The first gap of a non-separable two-dimensional optical lattice, without searching the zone

An atom in the infinite continuum has H = −(∂x² + ∂y²) + V, of period 2π in each coordinate, with

V = −0.8 C₁ − C₂ − 0.3 C₃ + 0.2 C₄
C₁ = cos x
C₂ = cos y
C₃ = cos 2x
C₄ = cos x cos y

All quantities are dimensionless, and Eₙ(k) is the nth Bloch level. Bound Δ = min E₂(k) − max E₁(k).

Bounds are rounded outwards (lower ones down, upper ones up). Percentages and bounds on Δ come from the printed numbers.

First compare with separable potentials. For factors in [−1, 1], a product falls short of 1 by at most the sum of their shortfalls, and is at most the mean of their squares. Both bounds are exact at the origin:

−1 + cos x + cos y ≤ C₄ ≤ 1/2 + (1/4) cos 2x + (1/4) cos 2y
V ≥ V₋ = −0.2 − 0.6 cos x − 0.3 cos 2x − 0.8 cos y
V ≤ V₊ = 0.1 − 0.8 cos x − 0.25 cos 2x − cos y + 0.05 cos 2y

Their bands are sums of one-dimensional bands, whose edges are periodic or antiperiodic levels. Leaving out the constants:

axis | V₋: band 1 starts above | V₋: band 2 starts above | V₊: band 1 ends below
x | −0.200 | 0.531 | −0.266
y | −0.262 | 0.554 | −0.337

So E₁ ≤ 0.1 − 0.266 − 0.337 = −0.503 and, exciting along x, E₂ ≥ −0.2 + 0.531 − 0.262 = 0.069. That proves Δ ≥ 0.572.

Next put walls at x, y = ±π. Every Bloch state is allowed by free (Neumann) walls, and every state within hard (Dirichlet) walls obeys any Bloch condition. So at all k, E₂ is at least the second free level N₂, and E₁ at most the first hard level D₁. The box's states separate by parity. Term by term V ≥ −(0.8×1 + 1×1 + 0.3×1 + 0.2×1) = −2.3, and subdividing the cell proves V ≥ v = −1.91.

The factor cosⁿ(x/2) vanishes on the walls, and has ⟨−∂x²⟩ = n²/(8n − 4) and ⟨cos hx⟩ = n!²/[(n − h)!(n + h)!]. The product with n = 2 and 2 has kinetic energy 1/3 + 1/3, and ⟨C₁⟩ = 2/3, ⟨C₂⟩ = 2/3, ⟨C₃⟩ = 1/6 and ⟨C₄⟩ = 4/9. So D₁ ≤ −0.494.

N₂ is the least of the second all-even free level and the other parities' lowest ones. To see how one is bounded, take the lowest that is odd only in x.

function | kinetic energy t | mean square
f₁ = sin(x/2) | 0.25 | 1/2
f₂ = sin(x/2) cos y | 1.25 | 1/4
f₃ = sin(3x/2) | 2.25 | 1/2
f₄ = sin(3x/2) cos y | 3.25 | 1/4
f₅ = sin(x/2) cos 2y | 4.25 | 1/4
f₆ = sin(5x/2) | 6.25 | 1/2
f₇ = sin(3x/2) cos 2y | 6.25 | 1/4
f₈ = sin(5x/2) cos y | 7.25 | 1/4

C₁f₁ = −(1/2) f₁ + (1/2) f₃
C₂f₁ = f₂
C₃f₁ = −(1/2) f₃ + (1/2) f₆
C₄f₁ = −(1/2) f₂ + (1/2) f₄
Vf₁ = 0.4 f₁ − 1.1 f₂ − 0.25 f₃ + 0.1 f₄ − 0.15 f₆
C₁f₂ = −(1/2) f₂ + (1/2) f₄
C₂f₂ = (1/2) f₁ + (1/2) f₅
C₃f₂ = −(1/2) f₄ + (1/2) f₈
C₄f₂ = −(1/4) f₁ + (1/4) f₃ − (1/4) f₅ + (1/4) f₇
Vf₂ = −0.55 f₁ + 0.4 f₂ + 0.05 f₃ − 0.25 f₄ − 0.55 f₅ + 0.05 f₇ − 0.15 f₈

Orthogonal to f₁ and f₂, H ≥ t + v ≥ 2.25 − 1.91 = 0.34. So E = 0.06 is a lower bound if the Schur complement of H − E on f₁ and f₂ is nonnegative. Each other function lowers that by at most the product of its couplings over t + v − E, which leaves 1/2 × [[a, b], [b, c]], with
a = 0.59 − 0.0625/0.28 − 0.005/1.28 − 0.0225/4.28 ≥ 0.357
c = 0.795 − 0.0025/0.28 − 0.03125/1.28 − 0.15125/2.28 − 0.00125/4.28 − 0.01125/5.28 ≥ 0.692
|b| = |−0.55 + 0.0125/0.28 + 0.0125/1.28| ≤ 0.496
As a > 0 and ac ≥ b², this level is at least 0.06. That is no better than the 0.069 from V₋.

In large bases of sines and cosines, Ritz's method and a Schur complement, with V ≥ −1.91 on the omitted functions, give:

walls | first function | its energy | lowest level | second level
free | 1 | 0 | [−0.624, −0.623] | [0.659, 0.660]
free | sin(y/2) | 0.75 | [0.254, 0.255] | –
free | sin(x/2) | 0.65 | [0.18144, 0.18145] | –
free | sin(x/2) sin(y/2) | 1.45 | [1.207, 1.208] | –
hard | cos(x/2) cos(y/2) | −0.35 | [−0.53481, −0.53480] | –

So N₂ ≥ 0.18144, from the sin(x/2) level, D₁ ≤ −0.53480, and Δ ≥ 0.71624. Conversely, E₂ ≤ 0.18145 at k = (1/2, 0) and E₁ ≥ −0.53481 at (1/2, 1/2), so Δ ≤ 0.71626. Reflected in the walls, a box's states are Bloch states, and here the walls lose nothing within the precision. Smaller bases, with at least one function for each level, fall short of that upper bound on Δ as follows.

kinetic energy up to | free functions | N₂ ≥ | D₁ ≤ | Δ ≥ | relative shortfall | time
1 | 6 | −1.04 | −0.34 | −0.70 | 198% | 7 ms
2.5 | 13 | 0.150 | −0.522 | 0.672 | 6.2% | 17 ms
5 | 22 | 0.179 | −0.526 | 0.705 | 1.6% | 8 ms
10 | 39 | 0.18142 | −0.53466 | 0.71608 | 0.025% | 9 ms
20 | 71 | 0.18144 | −0.53480 | 0.71624 | 0.0028% | 9 ms

Moving one pair of walls to 0 and 2π gives N₂ ≥ −0.576 and D₁ ≤ 0.209 for x; N₂ ≥ −0.585 and D₁ ≤ 0.29 for y. Each of these fails to separate the bands.